Making a bootstrap see the offset charge of a loop of four Josephson junctions

Superconducting islands 1, 2 and 3 and the ground, 0, are joined by the junctions 1–0 (area 0.5), 1–2 (area 2), 2–3 (flux phase π) and 3–0. A junction of the default area, 1, has capacitance C and Josephson energy 0.25, in units of e²/2C. H = 4(n − g)ᵀc⁻¹(n − g) + V, where c is the capacitance matrix in units of C, nⱼ = −i ∂/∂φⱼ counts Cooper pairs, with no cut-off, the offset charges are g = (0.5, 0, 0.5), and
  V = −0.125 cos φ₁ − 0.25 cos φ₃ − 0.5 cos(φ₁ − φ₂) + 0.25 cos(φ₂ − φ₃).
Bound the ground energy E₀.

Bounds, including those on the charging energy, ε and the shift, are rounded outwards (lower ones down, upper ones up). Gaps and percentages come from the printed numbers.

Here c = [2.5, −2, 0; −2, 3, −1; 0, −1, 2], so the charging energy at g = 0 is (40n₁² + 64n₁n₂ + 32n₁n₃ + 40n₂² + 40n₂n₃ + 28n₃²)/9. With the offsets it is (40n₁² + 64n₁n₂ + 32n₁n₃ + 40n₂² + 40n₂n₃ + 28n₃² − 56n₁ − 52n₂ − 44n₃ + 25)/9. With uⱼ = exp(iφⱼ), n − g has the same commutators as n, so squares alone can't prove more than the ground energy at g = 0. But charges are integers, which makes each of these products P nonnegative:
  n₁(n₁ − 1), n₂(n₂ − 1), n₃(n₃ − 1), (n₁ + n₂)(n₁ + n₂ − 1), (n₁ + n₃ − 1)(n₁ + n₃ − 2), (n₂ + n₃)(n₂ + n₃ − 1), (n₁ − n₃)(n₁ − n₃ − 1), (n₁ − n₂)(n₁ − n₂ − 1), (n₂ − n₃)(n₂ − n₃ + 1), (n₁ + n₂ + n₃ − 1)(n₁ + n₂ + n₃ − 2)

Subtracting
  0.7n₁(n₁ − 1) + 0.7n₃(n₃ − 1) + 1.9(n₁ + n₂)(n₁ + n₂ − 1) + 0.3(n₂ + n₃)(n₂ + n₃ − 1)
leaves the charging energy (83n₁² + 149n₁n₂ + 160n₁n₃ + 101n₂² + 173n₂n₃ + 95n₃² − 163n₁ − 161n₂ − 175n₃ + 125)/45, which is at least 0.9 for all real n. Its offset can only raise the energy, so E₀ ≥ 0.9 + min ε, where ε is the local energy of any exp F under (83n₁² + 149n₁n₂ + 160n₁n₃ + 101n₂² + 173n₂n₃ + 95n₃²)/45 + V. Take
  F = 0.05 cos φ₁ + 0.1 cos φ₃ + 0.39 cos(φ₁ − φ₂) − 0.23 cos(φ₂ − φ₃)
  ∂₁F = −0.05 sin φ₁ − 0.39 sin(φ₁ − φ₂)
  ∂₂F = 0.39 sin(φ₁ − φ₂) + 0.23 sin(φ₂ − φ₃)
  ∂₃F = −0.1 sin φ₃ − 0.23 sin(φ₂ − φ₃)
  ε = (−76977 − 29500 cos φ₁ + 595 cos φ₂ − 35000 cos φ₃ + 2075 cos 2φ₁ + 8000 cos(φ₁ + φ₃) + 27880 cos(φ₁ − φ₃) − 177000 cos(φ₁ − φ₂) + 119200 cos(φ₂ − φ₃) + 9500 cos 2φ₃ + 3315 cos(2φ₁ − φ₂) + 1265 cos(φ₁ + φ₂ − φ₃) − 6335 cos(φ₁ − φ₂ + φ₃) + 5070 cos(φ₁ − φ₂ − φ₃) − 3910 cos(φ₂ − 2φ₃) + 53235 cos(2φ₁ − 2φ₂) − 35880 cos(φ₁ − 2φ₂ + φ₃) + 12167 cos(2φ₂ − 2φ₃))/900000
A sum of squares proves ε ≥ −0.37, so E₀ ≥ 0.53. On the charge states (−1, 1, 1), (0, 0, 1), (0, 1, 0), (1, −1, 1), (1, 0, 0), (2, −1, 0),
  H = [37/9, −0.25, 0, 0, 0, 0; −0.25, 1, 0.125, −0.25, 0, 0; 0, 0.125, 13/9, 0, −0.25, 0; 0, −0.25, 0, 13/9, 0.125, 0; 0, 0, −0.25, 0.125, 1, −0.25; 0, 0, 0, 0, −0.25, 37/9],
and the vector (−0.07, −1, 0.56, −0.56, 1, 0.07) gives E₀ ≤ 0.773.

Level L imposes ⟨O†O⟩ ≥ 0 on products of up to L of V's exponentials, or up to L − 1 and one charge, and ⟨O†PO⟩ ≥ 0 on products of up to L − 1. The duals are checked exactly. The gap is the distance to the best upper bound, relative to the shift E₀(g) − E₀(0) ≈ 0.848.

L | free moments | lower bound without P | with P | gap | seconds
1 | 38 | −0.16 | 0.60 | 0.19 | 0.06
2 | 340 | −0.0906 | 0.7473 | 0.014 | 9

A trial state with all |nⱼ| ≤ 9 gives E₀ ≤ 0.759. At g = 0, the last bound without P and a similar trial state put E₀(0) in [−0.0906, −0.0895], so the shift lies in [0.8368, 0.8496].

kept at level 2 (selected cases) | lower bound | part of the full gain
no P | −0.0906 | 0%
only ⟨P⟩ ≥ 0 | 0.6797 | 91.9%
only single islands' P | 0.5961 | 82.0%
only P = n₁(n₁ − 1) | 0.1430 | 27.9%
only P = n₂(n₂ − 1) | −0.0906 | 0%
only P = n₃(n₃ − 1) | 0.3647 | 54.3%
only P = (n₁ + n₂)(n₁ + n₂ − 1) | 0.5173 | 72.6%
only P = (n₁ + n₃ − 1)(n₁ + n₃ − 2) | −0.0906 | 0%
only P = (n₂ + n₃)(n₂ + n₃ − 1) | 0.1173 | 24.8%
only P = (n₁ + n₂ + n₃ − 1)(n₁ + n₂ + n₃ − 2) | −0.0906 | 0%
everything | 0.7473 | 100%

The last optimum without P has ⟨n⟩ = g, and its least ⟨P⟩ is ⟨(n₁ + n₂)(n₁ + n₂ − 1)⟩ = −0.25, which no integer charge allows.

As the first offset varies, with the products P shifted to follow it:

g₁ | E₀, from level 2 and a trial state
0 | [0.5659, 0.5685]
0.1 | [0.5123, 0.5146]
0.2 | [0.4764, 0.4790]
0.3 | [0.5136, 0.5165]
0.4 | [0.6264, 0.6294]